Umbrella motion of 4-aminopyridazine

Let x measure the pyramidal distortion at the N of NH₂ in 4-aminopyridazine (SMILES Nc1ccnnc1), as mass-weighted distance from planarity along a relaxed path, in units of 0.62 √u Å. In cm⁻¹, on the whole line,

H = −43.9 d²/dx² + V, V = −741.3x² + 673x⁴.

V was fitted to MP2/def2-TZVP energies for |x| ≤ 1.3 (rms error 10 cm⁻¹); the rounded numbers define H. Bound the lowest even and odd levels, E₀ and E₁, and their difference δ. All claims are about this model, not about experiment.

Bounds, including derived ones and any figure marked "at most", are rounded outwards (lower ones down, upper ones up). Widths, ratios and the percentage come from the printed numbers.

V has minima of −204.1 at x = ±0.742, with harmonic quantum 510.2. A tangent to V as a function of x² is an oscillator that lies under it:

V ≈ −222.5 + 32.65x² + 673(x² − 0.575)².

Dropping the last term gives E₀ ≥ −185, from −222.5 + √(43.9·32.65). That falls short of the best upper bound below by 88% of the zero-point energy, 163.5. The tangent at x² = 0.7 gives E₁ ≥ −49, from −329.8 + 3√(43.9·200.9).

Bazley and Fox keep part of what was dropped: R² ≥ RPR for any projector P. For that take

V = −6467.53 + 3431.3x² + 673(x² − 3.1)².

Its oscillator has states |n⟩ at −6467.53 + 388.116(2n + 1), and R = x² − 3.1 has ⟨n|R|n⟩ = 0.05656(2n + 1) − 3.1 and ⟨n + 2|R|n⟩ = 0.05656√((n + 1)(n + 2)). The rest of V is 673R². With P on the first N states of a given parity, only finitely many levels move. For N = 1, R|0⟩ = −3.043|0⟩ + 0.07998|2⟩, so the even block is

[154.3, −163.8; −163.8, −4522.6],

with lowest eigenvalue at least −4529; the first unmoved even level is −2974. The smaller of the two bounds E₀, and is still below the tangent bound. Upper ends in the table are Ritz values in the same N + 1 states.

N | E₀ | E₁ | δ | width/final δ | time
1 | [−4529, 36] | [−3756, 216] | [−3792, 4745] | 69 | 7 ms
2 | [−2986, −16] | [−2219, 117] | [−2203, 3103] | 43 | 7 ms
4 | [−62, −40] | [81.4, 82.6] | [121, 145] | 0.20 | 10 ms
6 | [−40.579, −40.554] | [82.265, 82.290] | [122.819, 122.869] | 0.00041 | 10 ms
8 | [−40.555160, −40.555139] | [82.288220, 82.288291] | [122.84335, 122.84346] | 9.0×10⁻⁷ | 10 ms

The two brackets separate at N = 4. At N = 2 the lower bound on E₀ is off by at most 3000 and the upper one by at most 25. The last row also gives E₂ in [406.30694, 406.30712] and E₃ in [764.66381, 764.66474]. Since E₀ < V(0) = 0, the ground state of 4-aminopyridazine dips at planarity; the higher eigenvalues of the last row's matrices show that exactly 1 level lies below the barrier. E₃ − E₂ is 2.9 times δ.

With the same V and other masses, and R chosen afresh for each:

change | kinetic coefficient | N | E₀ | δ | lower end/122.84335
D for H on the N of NH₂ | 25.1 | 10 | [−65.7225, −65.7224] | [60.413, 60.414] | 0.492
T for H on the N of NH₂ | 18.5 | 10 | [−77.3236, −77.3235] | [38.087, 38.088] | 0.310

Gaps and ratios use the printed bounds unless stated. Intermediate decimals and uncertified values are each rounded from full precision. The final bounds are the row N = 8, and the worked block is the row N = 1.